Raising a 2-RDM bound without knowing the answer: 10 electrons in 9 orbitals of the cation [CH+]=NN with its N2–C–H4 angle at 180°

The cation CH₃N₂⁺ (SMILES [CH+]=NN, with its heavy atoms numbered from the left), with its N2–C–H4 angle set to 180°. It lies in the xy plane. Bond lengths in Å: C–N2 1.15; N2–N3 1.25; N3–H5 1.01. We keep 10 electrons in 9 atom-centred combinations of RHF/cc-pVDZ orbitals, and freeze the other 12. They are 1 = sp(N2→N3), 2 = sp(N3→N2), 3 = sp(N3→H5), 4 = s(H5), 5 = p(C), 6 = p(N2), 7 = pz(C), 8 = pz(N2), 9 = pz(N3).

H = Σ h_pq E_pq + ½ Σ (pq|rs)(E_pq E_rs − δ_qr E_ps), where E_pq = a_p†a_q + b_p†b_q, and a and b annihilate up and down electrons. Our bounds are for this finite model, defined by these rounded integrals, with h_pq = h_qp, (pq|rs) = (qp|rs) = (rs|pq) and all others zero. Repulsion integrals under 6 were replaced by their mean field. All energies are in millihartree.
h11 = −5590, h22 = −5381, h33 = −5105, h44 = −3438, h55 = −3360, h66 = −4965, h77 = −3351, h88 = −4986, h99 = −4734, h12 = −656, h13 = −12, h14 = −64, h15 = −7, h16 = 35, h23 = −229, h24 = −128, h25 = −9, h26 = 15, h34 = −416, h35 = −33, h36 = 98, h45 = 3, h46 = −16, h56 = −153, h78 = −135, h79 = −4, h89 = −111
(11|11) = 1011, (11|22) = 618, (11|33) = 446, (11|44) = 287, (11|55) = 337, (11|66) = 761, (11|77) = 338, (11|88) = 768, (11|99) = 455, (22|22) = 981, (22|33) = 761, (22|44) = 401, (22|55) = 238, (22|66) = 452, (22|77) = 236, (22|88) = 455, (22|99) = 715, (33|33) = 966, (33|44) = 539, (33|55) = 206, (33|66) = 353, (33|77) = 203, (33|88) = 350, (33|99) = 702, (44|44) = 791, (44|55) = 167, (44|66) = 251, (44|77) = 166, (44|88) = 247, (44|99) = 405, (55|55) = 636, (55|66) = 386, (55|77) = 569, (55|88) = 376, (55|99) = 212, (66|66) = 774, (66|77) = 376, (66|88) = 698, (66|99) = 360, (77|77) = 633, (77|88) = 387, (77|99) = 211, (88|88) = 785, (88|99) = 368, (99|99) = 696
(12|12) = 17, (13|13) = 7, (16|16) = 96, (18|18) = 98, (23|23) = 71, (24|24) = 8, (29|29) = 72, (34|34) = 18, (39|39) = 77, (49|49) = 6, (56|56) = 7, (57|57) = 33, (68|68) = 41, (78|78) = 7
(11|12) = 22, (11|13) = −34, (11|14) = −8, (11|23) = 27, (11|24) = 21, (11|34) = −7, (11|36) = −6, (11|56) = −24, (11|78) = −26, (22|12) = 11, (22|23) = 27, (22|24) = 31, (22|34) = −26, (22|56) = −10, (22|78) = −12, (22|79) = 10, (22|89) = 8, (33|12) = −23, (33|13) = 28, (33|16) = −13, (33|23) = 18, (33|24) = 6, (33|26) = −7, (33|36) = 17, (33|78) = −7, (33|79) = 11, (33|89) = −7, (44|12) = −8, (44|13) = 15, (44|14) = −6, (44|16) = −15, (44|23) = 7, (44|24) = −25, (44|26) = −7, (44|34) = 35, (44|36) = 7, (55|13) = −11, (55|23) = 7, (55|24) = 6, (55|89) = −9, (66|13) = −27, (66|23) = 20, (66|24) = 15, (66|56) = −10, (66|78) = −8, (66|89) = −10, (77|13) = −11, (77|23) = 8, (77|24) = 6, (77|79) = 6, (77|89) = −10, (88|13) = −27, (88|14) = −6, (88|23) = 20, (88|24) = 15, (88|56) = −9, (88|78) = −9, (88|89) = −12, (99|12) = −8, (99|13) = 14, (99|23) = 7, (99|24) = 17, (99|34) = −10, (99|56) = −6, (99|78) = −7, (99|79) = 9
(12|23) = 8, (12|89) = 6, (13|16) = −6, (13|23) = −9, (15|16) = −12, (16|23) = −17, (16|36) = −6, (17|18) = −14, (18|19) = 10, (18|29) = 23, (18|38) = −6, (18|39) = 10, (23|24) = −6, (23|26) = −6, (28|29) = 8, (29|39) = 34

We want a good lower bound on the energy E of the lowest singlet, and will compare with a trial state only at the end. The variational 2-RDM (two-electron reduced density matrix) lower bound, or bootstrap, is a semidefinite program. Its unknowns are the one- and two-body moments (expectation values), and it minimizes ⟨H⟩ under conditions that the true state meets. The moments that it finds, the minimizer, need not be those of any state. They can be taken real, and averaged over spin rotations and the changes of orbitals' signs that leave H unchanged. We start with the sum rules ⟨N⟩ = 10, ⟨E_pq N⟩ = 10⟨E_pq⟩ and ⟨S²⟩ = 0, and with ⟨O†O⟩ ≥ 0 for every O that removes two electrons (the P condition), adds two (Q) or moves one (G). At each step we try further conditions, going on to larger ones, up to a limit, if none gains much. We shortlist them by their results, and from that list keep the cheapest that gains at least three quarters as much as the best.

For orbital 1, say, α1 = a1†a1, β1 = b1†b1, α1′ = 1 − α1, n1 = E11, m1 = 2 − n1, q1 = n1 − 1, S1 is its spin, and z1 and s1 project on zero and single occupation. Numbers are computed in floating point unless they are called proved. Proved bounds are rounded outwards. Unproved energies and gains can be off by 1 in their last digit, as we round them so that they add up. Working uses the printed numbers, an expectation value given without working uses the unrounded moments, and a 0 may be a small number rounded.

Step 1. P, Q and G give −29797.418. We show a few of the moments, rounded, in units of 10⁻⁴.
moment | meaning | minimizer
q4 | excess electrons in s(H5) | −3097
q3 | excess electrons in sp(N3→H5) | 3070
q6 | excess electrons in p(N2) | 2874
q3q4 | excess electrons in sp(N3→H5) times excess electrons in s(H5) | −4535
q1q2 | excess electrons in sp(N2→N3) times excess electrons in sp(N3→N2) | −4358
q5q6 | excess electrons in p(C) times excess electrons in p(N2) | −4178
S1·S2 | spin correlation of sp(N2→N3) and sp(N3→N2) | −4196
S5·S6 | spin correlation of p(C) and p(N2) | −4101
S3·S4 | spin correlation of sp(N3→H5) and s(H5) | −3876
E21 | an electron from sp(N2→N3) to sp(N3→N2) | 9722
E43 | an electron from sp(N3→H5) to s(H5) | 9138
E65 | an electron from p(C) to p(N2) | 8756

Erdahl's T1 condition is ⟨O†O + OO†⟩ ≥ 0 for any sum O of products of three annihilators. The three-body terms cancel. T2 is like T1, but for products of a creator followed by two annihilators. The negative eigenvalues of the whole T1 matrix, over spin orbitals, add up to −5275 in those units, with most weight on products of the orbitals 349 (4%), 579 (2%), 789 (2%) and 347 (2%). Those of T2 add up to −27344, led by 9†78 (1%), 7†78 (1%), 6†56 (1%) and 7†79 (1%).

To find the numbered tests, we scan thousands of simple inequalities at the minimizer, and pick a few that it breaks, favouring short ones with a large estimated gain.

(1) An odd number of electrons in sp(N2→N3), sp(N3→N2) and pz(N3) leaves a net spin. With Y = q1 + q2 − m9 + 1 and T = S1 + S2 − S9, Y + 2Tz is odd, so its square is at least 1, and averaging over rotations gives 3Y² + 4T² ≥ 3.
⟨Y²⟩ = ⟨3 + 2 q1 + 2 q2 − m9 − s1 − s2 + 2 z9 + 2 q1q2 − 2 q1m9 − 2 q2m9⟩ = 30000 + 2(997) + 2(−958) − 2574 − 5608 − 5609 + 2(67) + 2(−4358) − 2(−137) − 2(231) = 7517
⟨T²⟩ = ⟨¾ s1 + ¾ s2 + ¾ s9 + 2 S1·S2 − 2 S1·S9 − 2 S2·S9⟩ = ¾(5608) + ¾(5609) + ¾(2439) + 2(−4196) − 2(−47) − 2(58) = 1828
⟨3Y² + 4T² − 3⟩ = 3(7517) + 4(1828) − 30000 = −137, which is impossible.

(2) This tests the spins and occupations of sp(N2→N3), sp(N3→N2) and p(C) with the T2 operators u = b1†a1a2, v = b5†a2a5 and w = b8†a2a8, writing (u,v) for ⟨u†v + vu†⟩.
(u,u) = ⟨α1β1′α2 + α1′β1α2′⟩ = ⟨½ s1 + ⅔ S1·S2⟩ = ½(5608) + ⅔(−4196) ≈ 6.7
(v,v) = ⟨α2α5β5′ + α2′α5′β5⟩ = ⟨½ s5 + ⅔ S2·S5⟩ = ½(5716) + ⅔(281) ≈ 3045
(w,w) = ⟨α2α8β8′ + α2′α8′β8⟩ = ⟨½ s8 + ⅔ S2·S8⟩ = ½(5764) + ⅔(−230) ≈ 2729
(u,v) = ⟨a1†b5†b1a5⟩ = ⟨−⅔ S1·S5⟩ = −⅔(−301) ≈ 201
(u,w) = ⟨a1†b8†b1a8⟩ = ⟨−⅔ S1·S8⟩ = −⅔(229) ≈ −153
(v,w) = ⟨−a5†b8†b5a8⟩ = ⟨⅔ S5·S8⟩ = ⅔(−278) ≈ −185
For O = 19u − v + w, (O,O) = 361(6.7) + 3045 + 2729 − 38(201) + 38(−153) − 2(−185) ≈ −4889, which is impossible.

(3) This tests the amplitude for moving an electron from sp(N3→H5) to p(N2) with the T1 operators u = a3a4b9, v = a3a4b7 and w = a4a6b9.
(u,u) = ⟨α3α4β9 + α3′α4′β9′⟩ = ⟨¼ + ¼ q3 + ¼ q4 + ¼ q3q4 − ¼ q3m9 − ¼ q4m9 + ⅓ S3·S4 − ⅓ S3·S9 − ⅓ S4·S9⟩ = 16
(v,v) = ⟨α3α4β7 + α3′α4′β7′⟩ = ⟨¼ + ¼ q3q4 + ¼ q3q7 + ¼ q4q7 + ⅓ S3·S4 − ⅓ S3·S7 − ⅓ S4·S7⟩ = 99
(w,w) = ⟨α4α6β9 + α4′α6′β9′⟩ = ⟨¼ + ¼ q4 + ¼ q6 + ¼ q4q6 − ¼ q4m9 − ¼ q6m9 + ⅓ S4·S6 − ⅓ S4·S9 − ⅓ S6·S9⟩ = 2255
(u,v) = ⟨−b7†b9 + b7†b9α3 + b7†b9α4⟩ = ⟨⅙ E79 + ⅓ E79q3 + ⅓ E79q4 + ⅙ E39E73 + ⅙ E49E74⟩ = 5
(u,w) = ⟨−a6†a3α4 + a6†a3β9′⟩ = ⟨−⅙ E63 − ⅙ E63q4 + ⅓ E63m9 + ⅙ E43E64 − ⅙ E69E93⟩ = 234
(v,w) = ⟨−a3†b7†b9a6⟩ = ⟨−⅓ E36E79 − ⅙ E76E39⟩ = −276
For O = 7u − 3v − w, (O,O) = 49(16) + 9(99) + 2255 − 42(5) − 14(234) + 6(−276) = −1212, which is impossible.

T2′ extends T2 by letting each of its two squares add its own single annihilators, on any of the same orbitals, to O. Braces limit O to some orbitals. Three sets in braces give the orbitals for each of O's three factors. Doublet or quartet limits O to that spin. We can ask that a few orbitals have a positive reduced density matrix, with only the electron numbers and spins that the other orbitals can complete. Its higher moments are new unknowns, shared with any other condition on those orbitals.
A condition's cost is its number of Lagrange multipliers: one for an equation or inequality, and r(r + 1)/2 for each spin block with r rows, which makes 10044 for P, Q and G. Its least eigenvalue is that of its matrix at the current minimizer, in the moments' units, with a row for each distinct product of operators. Its gain is the rise in the bound when we add it and solve again. A density matrix has a row for each allowed state. Higher moments are chosen to make the least eigenvalue as large as possible, even where kept conditions share them.
To search for good orbitals for a type of condition, we estimate the gains of many choices, solve with up to three of the most promising, and list the best. Other candidates may just take the orbitals of a numbered test. In all we solve with 14 conditions, and list 11.
condition | cost | least eigenvalue | gain
(3) alone | 1 | – | 0.204
T1 on {4}{3,6}{7,9} | 46 | −27 | 0.561
density matrix of {1,2,9} | 105 | −1.1 | 0.098
T2 on {1,5,8}†{2}{1,5,8} | 216 | −14 | 0.356
(1) for every choice of orbitals | 252 | – | 0.024
density matrices of {1,2,5}, {1,2,6}, {3,4,6} and {7,8,9} | 420 | −2.6 | 1.480
T2′ on {1,2,5} | 606 | −21 | 0.282
T1 on {1,2,7,8,9} | 875 | −46 | 1.047
density matrix of {1,2,5,8} | 945 | −0.57 | 2.041
T1 on {3,4,6}{4,7,9}{3,4,5,6} | 981 | −43 | 1.072
doublet T2 on {1,2,3,5,6}†{7,8,9}{7,8,9} | 1035 | −65 | 1.010
We keep the density matrix of {1,2,5,8}, and the bound rises to −29795.377.

Step 2. From here on we mostly pick moments that have changed a lot, or that a test below depends on.
moment | meaning | last minimizer | minimizer
q3 | excess electrons in sp(N3→H5) | 3070 | 3056
S1·S5 | spin correlation of sp(N2→N3) and p(C) | −301 | −211
S2·S5 | spin correlation of sp(N3→N2) and p(C) | 281 | 195
S3·S9 | spin correlation of sp(N3→H5) and pz(N3) | 112 | 99
E32 | an electron from sp(N3→N2) to sp(N3→H5) | 65 | 109

The negative eigenvalues of T1 add up to −4793, led by 349 (4%), 789 (2%), 347 (2%) and 346 (2%). Those of T2 add up to −24591, led by 9†78 (1%), 6†56 (1%), 7†58 (1%) and 9†79 (1%).

(4) This tests the amplitude for moving an electron from s(H5) to p(N2) with the T1 operators u = a3a4a9, v = a3a6a9 and w = a1a4a8.
(u,u) = ⟨α3α4α9 + α3′α4′α9′⟩ = ⟨¼ + ¼ q3 + ¼ q4 + ¼ q3q4 − ¼ q3m9 − ¼ q4m9 + ⅓ S3·S4 + ⅓ S3·S9 + ⅓ S4·S9⟩ = 25
(v,v) = ⟨α3α6α9 + α3′α6′α9′⟩ = ⟨¼ + ¼ q3 + ¼ q6 + ¼ q3q6 − ¼ q3m9 − ¼ q6m9 + ⅓ S3·S6 + ⅓ S3·S9 + ⅓ S6·S9⟩ = 3690
(w,w) = ⟨α1α4α8 + α1′α4′α8′⟩ = ⟨¼ + ¼ q1q4 + ¼ q1q8 + ¼ q4q8 + ⅓ S1·S4 + ⅓ S1·S8 + ⅓ S4·S8⟩ = 2277
(u,v) = ⟨a6†a4α3 − a6†a4α9′⟩ = ⟨⅙ E64 + ⅙ E64q3 − ⅙ E64m9 − ⅙ E34E63 − ⅙ E69E94⟩ = 364
(u,w) = ⟨a1†a8†a9a3⟩ = ⟨⅙ E13E89 − ⅙ E83E19⟩ = 97
(v,w) = 0
For O = 20u − 2v − w, (O,O) = 400(25) + 4(3690) + 2277 − 80(364) − 40(97) + 4(0) = −5963, which is impossible.

We solve with 17 conditions, and list 12.
condition | cost | least eigenvalue | gain
(4) alone | 1 | – | 0.180
(4) with any coefficients | 6 | −14 | 0.186
quartet T2 on {2,3,4,6} | 300 | −16 | 0.301
T1 on {4,5}{7,9}{2,3,6} | 378 | −33 | 0.776
density matrices of {1,2,6}, {3,4,5}, {3,4,6} and {7,8,9} | 420 | −2.5 | 0.643
density matrices of {1,2,5}, {1,2,6}, {3,4,6} and {7,8,9} | 420 | −2.5 | 0.613
T1 on {2,3,4,6,9} | 875 | −23 | 0.868
T2 on {2,3,4,5,6}†{7,8,9}{7,8,9} | 1155 | −69 | 0.831
density matrices of {2,3,4,6} and {5,7,8,9} | 1890 | −1.2 | 2.823
T2′ on {3,5,6,7,9}†{7,8}{5,7,9} | 2603 | −60 | 0.821
T1 on {3,4,5,7,8,9} | 2695 | −47 | 1.153
T2 on {5,6,7,8,9}†{6,7,8}{6,7,8,9} | 3315 | −52 | 0.458
We keep the density matrices of {2,3,4,6} and {5,7,8,9}, and the bound rises to −29792.554.

Step 3.
moment | meaning | last minimizer | minimizer
S4·S5 | spin correlation of s(H5) and p(C) | −175 | −133
S5·S8 | spin correlation of p(C) and pz(N2) | −305 | −260
E65 | an electron from p(C) to p(N2) | 8759 | 8802
E79q5 | an electron from pz(N3) to pz(C), times excess electrons in p(C) | 1264 | 1228
E69E76 | electrons from pz(N3) to p(N2) and from p(N2) to pz(C) | 2915 | 2847

The negative eigenvalues of T1 add up to −3946, led by 349 (4%), 567 (3%), 568 (2%) and 346 (2%). Those of T2 add up to −19716, led by 6†56 (1%), 5†56 (1%), 9†56 (1%) and 8†34 (1%).

(5) This tests the amplitude for moving an electron from s(H5) to p(C) with the T2 operators u = b9†a5a6, v = b7†a5a6 and w = b9†a4a6.
(u,u) = ⟨α5α6β9′ + α5′α6′β9⟩ = ⟨¼ − ¼ q5 − ¼ q6 + ¼ q5q6 + ¼ q5m9 + ¼ q6m9 + ⅓ S5·S6 + ⅓ S5·S9 + ⅓ S6·S9⟩ = 23
(v,v) = ⟨α5α6β7′ + α5′α6′β7⟩ = ⟨¼ + ¼ q5q6 − ¼ q5q7 − ¼ q6q7 + ⅓ S5·S6 + ⅓ S5·S7 + ⅓ S6·S7⟩ = 104
(w,w) = ⟨α4α6β9′ + α4′α6′β9⟩ = ⟨¼ − ¼ q4 − ¼ q6 + ¼ q4q6 + ¼ q4m9 + ¼ q6m9 + ⅓ S4·S6 + ⅓ S4·S9 + ⅓ S6·S9⟩ = 2331
(u,v) = ⟨b7†b9 − b7†b9α5 − b7†b9α6⟩ = ⟨−⅙ E79 − ⅓ E79q5 − ⅓ E79q6 − ⅙ E59E75 − ⅙ E69E76⟩ = 8
(u,w) = ⟨−a5†a4 + a5†a4α6 + a5†a4β9′⟩ = ⟨−⅓ E54 + ⅙ E54q6 + ⅓ E54m9 − ⅙ E64E56 − ⅙ E59E94⟩ = −225
(v,w) = ⟨−a4†b7†b9a5⟩ = ⟨−⅓ E45E79 − ⅙ E75E49⟩ = 268
For O = 7u − 3v + w, (O,O) = 49(23) + 9(104) + 2331 − 42(8) + 14(−225) − 6(268) = −700, which is impossible.

We solve with 7 conditions, and list 5.
condition | cost | least eigenvalue | gain
(5) alone | 1 | – | 0.033
T2 on {7,9}†{6}{4,5} | 46 | −13 | 0.038
density matrices of {1,2,3}, {1,2,4}, {1,2,6} and {3,4,5} | 420 | −1.6 | 0.626
quartet T2 on {1,2,3,4,5,6} | 4095 | −38 | 1.657
T1 on {3,5,6,7}{4,6,8,9}{3,4,5,6,9} | 4477 | −47 | 1.703
We keep quartet T2 on {1,2,3,4,5,6}, and the bound rises to −29790.897.

Step 4.
moment | meaning | last minimizer | minimizer
q3q4 | excess electrons in sp(N3→H5) times excess electrons in s(H5) | −4555 | −4579
S2·S8 | spin correlation of sp(N3→N2) and pz(N2) | −192 | −223
S4·S9 | spin correlation of s(H5) and pz(N3) | −115 | −119
S5·S7 | spin correlation of p(C) and pz(C) | 286 | 325
E43 | an electron from sp(N3→H5) to s(H5) | 9144 | 9158

The negative eigenvalues of T1 add up to −2257, led by 349 (6%), 567 (4%), 568 (3%) and 347 (3%). Those of T2 add up to −12586, led by 6†56 (1%), 8†34 (1%), 9†56 (1%) and 7†58 (1%).

(6) This tests the amplitude for moving an electron from s(H5) to p(N2) with the T1 operators u = a3a4a9, v = a3a4a7 and w = a3a6a9.
(u,u) = ⟨α3α4α9 + α3′α4′α9′⟩ = ⟨¼ + ¼ q3 + ¼ q4 + ¼ q3q4 − ¼ q3m9 − ¼ q4m9 + ⅓ S3·S4 + ⅓ S3·S9 + ⅓ S4·S9⟩ = 28
(v,v) = ⟨α3α4α7 + α3′α4′α7′⟩ = ⟨¼ + ¼ q3q4 + ¼ q3q7 + ¼ q4q7 + ⅓ S3·S4 + ⅓ S3·S7 + ⅓ S4·S7⟩ = 83
(w,w) = ⟨α3α6α9 + α3′α6′α9′⟩ = ⟨¼ + ¼ q3 + ¼ q6 + ¼ q3q6 − ¼ q3m9 − ¼ q6m9 + ⅓ S3·S6 + ⅓ S3·S9 + ⅓ S6·S9⟩ = 3720
(u,v) = ⟨−a7†a9 + a7†a9α3 + a7†a9α4⟩ = ⟨−⅙ E79 + ⅙ E79q3 + ⅙ E79q4 − ⅙ E39E73 − ⅙ E49E74⟩ = 14
(u,w) = ⟨a6†a4α3 − a6†a4α9′⟩ = ⟨⅙ E64 + ⅙ E64q3 − ⅙ E64m9 − ⅙ E34E63 − ⅙ E69E94⟩ = 371
(v,w) = ⟨a4†a7†a9a6⟩ = ⟨⅙ E46E79 − ⅙ E76E49⟩ = −52
For O = 10u − 2v − w, (O,O) = 100(28) + 4(83) + 3720 − 40(14) − 20(371) + 4(−52) = −1336, which is impossible.

We solve with 8 conditions, and list 6.
condition | cost | least eigenvalue | gain
(6) alone | 1 | – | 0.109
T1 on {3}{4,6}{7,9} | 46 | −16 | 0.247
density matrices of {1,2,3}, {1,2,4}, {1,2,6} and {1,2,7} | 420 | −0.53 | 0.274
T2 on {7,8,9}†{3,4,6}{4,5,6} | 1074 | −20 | 0.315
T1 on {3,5,6,7,8,9} | 2695 | −47 | 0.898
T1 on {3,5,6,7}{4,6,8,9}{3,4,5,6,9} | 4477 | −48 | 1.306
We keep T1 on {3,5,6,7}{4,6,8,9}{3,4,5,6,9}, and the bound rises to −29789.591.

Step 5.
moment | meaning | last minimizer | minimizer
S3·S7 | spin correlation of sp(N3→H5) and pz(C) | −115 | −90
S5·S7 | spin correlation of p(C) and pz(C) | 325 | 293
S5·S8 | spin correlation of p(C) and pz(N2) | −290 | −263
E32 | an electron from sp(N3→N2) to sp(N3→H5) | 107 | 134
E87 | an electron from pz(C) to pz(N2) | 8103 | 8133

The negative eigenvalues of T1 add up to −1629, led by 349 (4%), 129 (3%), 347 (3%) and 134 (3%). Those of T2 add up to −10019, led by 7†12 (1%), 8†34 (1%), 6†56 (1%) and 7†34 (1%).

We solve with 12 conditions, and list 8.
condition | cost | least eigenvalue | gain
density matrix of {1,2,5,6} | 945 | −0.30 | 0.441
T2 on {1,2,3,4,5,6}†{7,8,9}{7,8,9} | 1656 | −31 | 0.157
T1 on {3,5,6,7,8,9} | 2695 | −18 | 0.192
quartet T2 on {1,2,3,7,8,9} | 4095 | −16 | 0.254
doublet T2 on {1,2,7,8,9}†{1,2,7,8}{1,2,7,8,9} | 7260 | −19 | 0.312
T1 on {1,2,3,4,5,6,8,9} | 15792 | −21 | 1.634
T2 on {1,2,3,4,7,8,9}†{2,7,8,9}{1,2,7,8,9} | 16681 | −29 | 0.531
quartet T2 on {1,2,3,4,5,6,7,8,9}†{3,5,6,7,8,9}{4,5,6,7,8,9} | 17955 | −27 | 0.794
We keep T1 on {1,2,3,4,5,6,8,9}, and the bound rises to −29787.957.

Step 6.
moment | meaning | last minimizer | minimizer
S2·S4 | spin correlation of sp(N3→N2) and s(H5) | −99 | −118
S3·S8 | spin correlation of sp(N3→H5) and pz(N2) | −14 | 5
S4·S8 | spin correlation of s(H5) and pz(N2) | 6 | −9
E41 | an electron from sp(N2→N3) to s(H5) | −115 | −77
E87 | an electron from pz(C) to pz(N2) | 8133 | 8154

The negative eigenvalues of T1 add up to −1156, led by 789 (3%), 347 (3%), 278 (2%) and 134 (2%). Those of T2 add up to −7282, led by 7†78 (1%), 8†78 (1%), 6†56 (1%) and 8†34 (1%).

condition | cost | least eigenvalue | gain
T2′ on {1,6,7,8,9} | 10455 | −16 | 0.246
quartet T2 on {1,2,3,4,5,6,7,8,9}†{3,5,6,7,8,9}{4,5,6,7,8,9} | 17955 | −28 | 0.522
quartet T2 on {1,2,3,4,5,6,8,9} | 25200 | −11 | 0.720
all of T1 | 32490 | −35 | 2.112
We keep all of T1, and the bound rises to −29785.845.

Step 7.
moment | meaning | last minimizer | minimizer
S1·S8 | spin correlation of sp(N2→N3) and pz(N2) | 198 | 173
S1·S9 | spin correlation of sp(N2→N3) and pz(N3) | −73 | −57
S2·S8 | spin correlation of sp(N3→N2) and pz(N2) | −214 | −185
E21 | an electron from sp(N2→N3) to sp(N3→N2) | 9735 | 9747
E43 | an electron from sp(N3→H5) to s(H5) | 9165 | 9172

The negative eigenvalues of T2 add up to −2089, led by 3†34 (2%), 6†56 (2%), 7†78 (2%) and 5†56 (2%).

condition | cost | least eigenvalue | gain
quartet T2 on {1,2,3,4,5,6,8,9} | 25200 | −5.5 | 0.331
doublet T2 on {1,2,3,4,6,7,8,9}†{2,7,8,9}{1,2,3,7,8} | 30876 | −8.9 | 0.115
We keep quartet T2 on {1,2,3,4,5,6,8,9}, and the bound rises to −29785.514.

We stop here, as the conditions' gains have become small next to their total so far.

How much is still missing? The bound has risen by 11.904, while the sum of T2's negative eigenvalues, in units of 10⁻³, has gone from −2734 to −184. But that sum can't see what T2 itself misses, so a small one doesn't mean a small gap. To know, we need an upper bound.
A configuration lists the number of electrons in each orbital. The upper bound comes from a trial state, here the lowest singlet eigenvector, at −29779.242. Its main configurations, with their weights rounded down, are 111111112 7.9%, 112011112 5.7%, 111102112 5.0%, 201111112 4.3%, 202011112 3.5%, 111111022 3.4%. So the gap was 18.176 and is now 6.272, with 65% of it closed.

These seven additions cost 84889. Leaving out each addition in turn would lose 0.145, 0.405, 0.000, 0.000, 0.000, 1.723 and 0.331. So T1 on {1,2,3,4,5,6,8,9}, for one, could now be dropped. For comparison, P, Q and G would leave 7.596 with all of T1 at a cost of 32490, or 1.082 with all of T2′ at a cost of 332028.

For the conditions that we kept, the Lagrange multipliers write H as a constant plus terms with nonnegative expectation values (a sum-of-squares certificate, too long to print). Rounding them and the trial state, checking in exact arithmetic and rounding the result outwards proves −29785.515 ≤ E ≤ −29779.241.
Evaluating the certificate in the trial state shows where the remaining gap is, rounded so as to add up: 0.078 in P, 0.557 in Q, 2.125 in G, 0.211 in the density matrix of {1,2,5,8}, 0.408 in the density matrices of {2,3,4,6} and {5,7,8,9}, 2.239 in all of T1 and 0.654 in quartet T2 on {1,2,3,4,5,6,8,9}. The other conditions have under 0.001 each.